Classical Heisenberg spins on the checkerboard lattice, with J₁, J₂, J₂′ and J₄

The infinite checkerboard lattice consists of the integer points (x, y) with x + y odd, with metric R² = x² + y². Only symmetries that also keep the grid of points with x and y both even count. Each site has a classical unit vector S in three dimensions, and H = Σ J Sᵢ·Sⱼ, counting each pair once, with couplings labelled by symmetry class.

class | R² | example | pairs per site
1 | 2 | (1,0) to (0,1) | 2
2 | 4 | (−1,0) to (1,0) | 1
2′ | 4 | (0,1) to (2,1) | 1
4 | 10 | (3,0) to (0,1) | 4

Bound the ground-state energy per site, E₀, for (J₁, J₂, J₂′, J₄) = (−8, −7, 5, 1), (−20, 9, 4, 3), (5, −2, 3, 1) and (10, 4, 1, −2).

Decimal bounds are rounded outwards (lower ones down, upper ones up). The field that saturates the spins is rounded up, and gaps come from the printed bounds.

The Luttinger–Tisza method relaxes |S| = 1 on every site to ⟨|S|²⟩ = 1 on average. The energy is then a quadratic form in Fourier modes, so E₀ ≥ min λ(k), where λ is the lowest eigenvalue of Λ = ½ Σ J e^(ik·r), summed over the separations r from one sublattice to another. Here k·r = ux + vy, and the sublattices are those of (0,1) and (1,0). The nonzero upper entries are
Λ₁₁ = J₂ cos 2v + J₂′ cos 2u
Λ₁₂ = 2J₁ cos u cos v + 2J₄(cos 3u cos v + cos u cos 3v)
Λ₂₂ = J₂ cos 2u + J₂′ cos 2v

Symmetric points of the zone, with some exact eigenvalues, are:
k₁ = (0°, 0°): J₂ + J₂′ − 2J₁ − 4J₄, 2J₁ + J₂ + J₂′ + 4J₄
k₂ = (90°, 0°): J₂ − J₂′, J₂′ − J₂
k₃ = (90°, 90°): −J₂ − J₂′ (×2)

For (−8, −7, 5, 1), in terms of each class's mean C = ⟨Sᵢ·Sⱼ⟩, the energy per site is E = −16C₁ − 7C₂ + 5C₂′ + 4C₄ ≥ −32. A squared sum of the spins a, b, c, … of a cluster is never negative, and averaging it over the cluster's symmetry images constrains these means. Brackets give the classes of its pairs. Elaborate squares can do better than simple ones, but are listed only where they match the best bound from λ.
On the triangle a (1,0), b (3,0), c (0,1) [ac in class 1; ab in 2; bc in 4], ⟨|2a − b − c|²⟩ = 6 − 4C₁ − 4C₂ + 2C₄, so L₁ = 3 − 2C₁ − 2C₂ + C₄ ≥ 0.
On the square a (1,0), b (0,1), c (2,1), d (1,2) [ab, ac, bd, cd in 1; ad, bc in 2′], ⟨|a − b − c + d|²⟩ = 4 − 8C₁ + 4C₂′, so L₂ = 1 − 2C₁ + C₂′ ≥ 0.
On the sites of L₁, L₃ = ⟨|b + c − a|²⟩ = 3 − 2C₁ − 2C₂ + 2C₄ ≥ 0. So E + 15 = 2L₁ + 5L₂ + L₃ + (1 − C₂) ≥ 0.
In floating point, λ = −14, −12, 2 at the symmetric points. The least found is −14.0026, at k = (20.7°, 0°). A grid of N steps along each reciprocal period misses at most B(2π/N)²/8, where B sums bounds on Λ's second derivatives in those phases. With B = 32, the grids N = 8, 64, 8192 (refined only where needed, in interval arithmetic) have the least λ = −14.0023, −14.0025, −14.00255, and so prove E₀ ≥ −16.5, −14.042, −14.0026, in 0.2 s.
Collinear spins at azimuth k·r + φ on the site at r (one φ for each sublattice), with k = (0°, 0°), φ = (0°, 0°), all at polar angle 90° (as whenever none is given), have C = (1, 1, 1, 1) and E = −14. So −14.0026 ≤ E₀ ≤ −14. Relative to the size of the upper bound, the gaps were 129% (bonds), 7.1% (squares) and 0.019% (Luttinger–Tisza).

For (−20, 9, 4, 3), E = −40C₁ + 9C₂ + 4C₂′ + 12C₄ ≥ −65.
On a (0,−1), b (1,0), c (3,0), d (0,1) [ab, bd in 1; ad, bc in 2; ac, cd in 4], L₄ = ⟨|a − 2b + c + d|²⟩ = 7 − 8C₁ − 2C₂ + 4C₄ ≥ 0.
On the square a (0,−1), b (−1,0), c (1,0), d (0,1) [ab, ac, bd, cd in 1; ad, bc in 2], ⟨|b + c − a − d|²⟩ = 4 − 8C₁ + 4C₂, so L₅ = 1 − 2C₁ + C₂ ≥ 0.
On the sites of L₄, ⟨|a − b + c + d|²⟩ = 4 − 4C₁ + 4C₄, so L₆ = 1 − C₁ + C₄ ≥ 0. So E + 105/4 = 4L₂ + (1/4)L₄ + (19/2)L₅ + 11L₆ ≥ 0.
Here λ = −15, −5, −13 at the symmetric points. The least found is −26.0208, at k = (43.8°, 43.8°). With B = 68, the grids N = 8, 64, 8192 have the least λ = −26, −26, −26.0208, and so prove E₀ ≥ −31.3, −26.082, −26.0209.
Coplanar spins with k = (43.8°, 43.8°), φ = (0°, 0°) have C = (0.52094, 0.04188, 0.04188, −0.47731) and E ≤ −26.0208. So −26.0209 ≤ E₀ ≤ −26.0208. The gaps were 150% (bonds), 0.88% (squares) and 0.00038% (Luttinger–Tisza, all from the grid and rounding). The lower bound used only ⟨|S|²⟩ = 1, so it holds for every mode. The uniform mode has eigenvalue −15, so at magnetization M, E ≥ −26.0209 + 11.0209M², and a field h ≥ 22.05, which adds −hM, saturates the spins.

For (5, −2, 3, 1), E = 10C₁ − 2C₂ + 3C₂′ + 4C₄ ≥ −19.
On (1,0), (0,1), (2,1) [ab, ac in 1; bc in 2′], ⟨|2a + b + c|²⟩ = 6 + 8C₁ + 2C₂′, so L₇ = 3 + 4C₁ + C₂′ ≥ 0.
On (1,0), (−2,1), (0,1) [ac in 1; bc in 2′; ab in 4], ⟨|2a + b + c|²⟩ = 6 + 4C₁ + 2C₂′ + 4C₄, so L₈ = 3 + 2C₁ + C₂′ + 2C₄ ≥ 0. So E + 13 = 2L₇ + L₈ + 2(1 − C₂) + 2(1 + C₄) ≥ 0.
Here λ = −13, −5, −1 at the symmetric points. The least found is −13, at k₁.
Collinear spins with k = (0°, 0°), φ = (0°, 180°) have C = (−1, 1, 1, −1) and E = −13. So E₀ = −13. The gaps were 46% (bonds) and 0 (squares).

For (10, 4, 1, −2), E = 20C₁ + 4C₂ + C₂′ − 8C₄ ≥ −33.
On the sites of L₄, L₉ = ⟨|a + 2b − c + d|²⟩ = 7 + 8C₁ − 2C₂ − 4C₄ ≥ 0.
On the sites of L₅, ⟨|a + b + c + d|²⟩ = 4 + 8C₁ + 4C₂, so L₁₀ = 1 + 2C₁ + C₂ ≥ 0.
On the sites of L₂, ⟨|a + b + c + d|²⟩ = 4 + 8C₁ + 4C₂′, so L₁₁ = 1 + 2C₁ + C₂′ ≥ 0.
On the sites of L₄, ⟨|a + b − c + d|²⟩ = 4 + 4C₁ − 4C₄, so L₁₂ = 1 + C₁ − C₄ ≥ 0. So E + 57/4 = (1/4)L₉ + (9/2)L₁₀ + L₁₁ + 7L₁₂ ≥ 0.
Here λ = −7, −3, −5 at the symmetric points. The least found is −14.0313, at k = (43.2°, 43.2°). With B = 38, the grids N = 8, 64, 8192 have the least λ = −14, −14.0212, −14.0312, and so prove E₀ ≥ −17.0, −14.067, −14.0313.
Coplanar spins with k = (43.2°, 43.2°), φ = (0°, 180°) have C = (−0.531395, 0.062791, 0.062791, 0.464662) and E ≤ −14.0312. So −14.0313 ≤ E₀ ≤ −14.0312. The gaps were 135% (bonds), 1.6% (squares) and 0.00071% (Luttinger–Tisza, all from the grid and rounding).